The vertical singlet–triplet gap of MgGe, by partitioning

MgGe has a bond of 2.60 Å, with z pointing from Mg to Ge. Ĥ is the Coulomb Hamiltonian of 6 electrons (38 more are frozen) in 8 orbitals: 10σ² 11σ² 5π² of Hartree–Fock (ROHF) in cc-pVTZ, and the 4 virtual combinations closest to the ANO-RCC-MB space. Its rounded integrals define a finite-basis problem, not the continuum one. Energies are in mEh, with totals counted from E(ROHF) = −2274.977 Eh. The spin-averaged Fock levels are 10σ −553 (81% on Ge), 11σ −271 (63% on Mg), 5π −96 (90% on Ge), 12σ 3 (59% on Mg), 6π 89 (90% on Mg) and 13σ 235 (59% on Mg). Percentages are uncertified weights of orbitals on atoms and, below, of vectors in excitations i → a of the ROHF determinant (only the largest are listed). The active orbitals are then relaxed to minimize the mean energy of the two states below (CASSCF), and keep their names.

Bound G = E(triplet) − E(singlet) between the lowest states of each spin in these orbitals (labels in C₂v), from growing sets of perturbatively selected configurations. Bounds are rounded outwards. Widths are taken from the printed bounds; other table entries, intermediate steps and diagnostics use unrounded values.

As an exception, the bounds on G come from the printed bounds on the two energies. The Ritz bound U is rounded up.

Each set starts from the heaviest configuration in its spin's lowest state, as found by an untimed diagonalization. The kept configurations give a Ritz bound U, with residual r. Replacing Ĥ's block among the others by anything smaller gives a lower bound, as a small Schur complement. Two choices are a flat floor q, and a scaled diagonal U + κ(D − U), with D each configuration's mean energy. The best q and κ are found from that whole block, and proved by Cholesky factorizations. For small r, the scaled bound is usually about U − e₂/κ, where e₂ = Σr²/(D − U) is the second-order correction.

The singlet (328 ¹A₁ states) starts from another filling of 5π². Left outside is a state that is 84% other fillings of 5π², too low for a useful κ. With a residual norm of 202.05 and q = −18, the flat bound is 17.51 − √(35.51² + 202.05²) ≈ −187.7.
kept | ms | U | ‖r‖ | q | flat bound | e₂ | κ | scaled bound | state that limits κ
1 | 25 | 53.1 | 202 | −18 | −187.7 | – | – | – | 84% other fillings of 5π²
5 | 43 | 19.0 | 171 | 110 | −123.4 | 44.5 | 0.34 | −81.7 | 64% 5π² → 12σ²
12 | 42 | 0.8 | 139 | 113 | −115.1 | 25.1 | 0.39 | −65.2 | 71% 5π² → 12σ²
33 | 44 | −14.7 | 97.4 | 122 | −77.5 | 10.3 | 0.45 | −41.5 | 65% 5π² → 12σ²
73 | 52 | −24.1 | 52.4 | 145 | −47.8 | 2.30 | 0.53 | −28.9 | 55% 11σ² → 5π²
148 | 82 | −26.38 | 19.9 | 147 | −66.31 | 0.275 | 0.61 | −26.86 | 70% 5π² → 12σ²
With 73 kept, the scaled bound is 2.2 under the uncertified −26.678, and the flat one 21. Plain U − e₂ is no bound: with 5 kept it gives −25.5, above that −26.678.

The triplet (384 ³A₂ states) starts from ROHF's occupations. Its largest second-order terms are 24.0 (11σ² → 12σ²), 9.04 (11σ 5π → 12σ 6π) and 6.31 (10σ 11σ → 5π 6π). With a residual norm of 188.79 and q = 18, the flat bound is 10.51 − √(7.49² + 188.79²) ≈ −178.5.
kept | ms | U | ‖r‖ | q | flat bound | e₂ | κ | scaled bound | state that limits κ
1 | 58 | 3.1 | 189 | 18 | −178.5 | 74.1 | 0.10 | −158.5 | 90% 11σ → 12σ
5 | 59 | −24.1 | 165 | 150 | −124.4 | 39.5 | 0.42 | −99.0 | 41% 10σ → 12σ
14 | 57 | −30.6 | 146 | 150 | −114.3 | 31.5 | 0.44 | −91.3 | 40% 10σ → 12σ
38 | 64 | −47.9 | 105 | 159 | −94.5 | 13.4 | 0.47 | −75.7 | 44% 10σ → 12σ
84 | 78 | −60.1 | 51.0 | 382 | −66.6 | 2.16 | 0.70 | −63.5 | 17% 10σ 11σ 5π² → 12σ² 6π²
173 | 110 | −62.07 | 20.6 | 573 | −62.77 | 0.322 | 0.79 | −62.50 | 24% 11σ² → 6π²
With 84 kept, the scaled bound is 1.1 under the uncertified −62.408, and the flat one 4.2. Plain U − e₂ is no bound: with 14 kept it gives −62.1, above that −62.408. Ignoring the signs outside the kept 84, as Gershgorin's discs do, would cut κ from 0.70 to 0.10.

Factorizations show that no other symmetry of either spin in this space falls below its bound. Row by row, with the better lower bound, G lies in [−211.6, 190.8], [−118.0, 57.6], [−92.1, 34.6], [−61.0, −6.4], [−39.4, −31.2] and [−36.12, −35.21]. The last is [−0.983, −0.958] eV, with a width of 2.5% of the uncertified |G| = 35.73 mEh. In this space the triplet is lower, as row 4 is the first to show.

Varying Mg–Ge, with new orbitals and about 45% kept:
Mg–Ge | singlet | energy | triplet | energy | G
2.60 Å | ¹A₁, 86% other fillings of 5π² | [−26.86, −26.38] | ³A₂, 82% ROHF's occupations | [−62.50, −62.07] | [−36.12, −35.21]
3.00 Å | ¹A₁, 84% other fillings of 5π² | [−19.80, −19.03] | ³A₂, 83% ROHF's occupations | [−54.64, −54.14] | [−35.61, −34.34]
3.50 Å | ¹A₁, 89% other fillings of 5π² | [−7.22, −6.97] | ³A₂, 89% ROHF's occupations | [−42.36, −42.22] | [−35.39, −35.00]
4.20 Å | ¹A₁, 91% other fillings of 5π² | [−2.101, −2.087] | ³A₂, 91% ROHF's occupations | [−37.555, −37.539] | [−35.468, −35.438]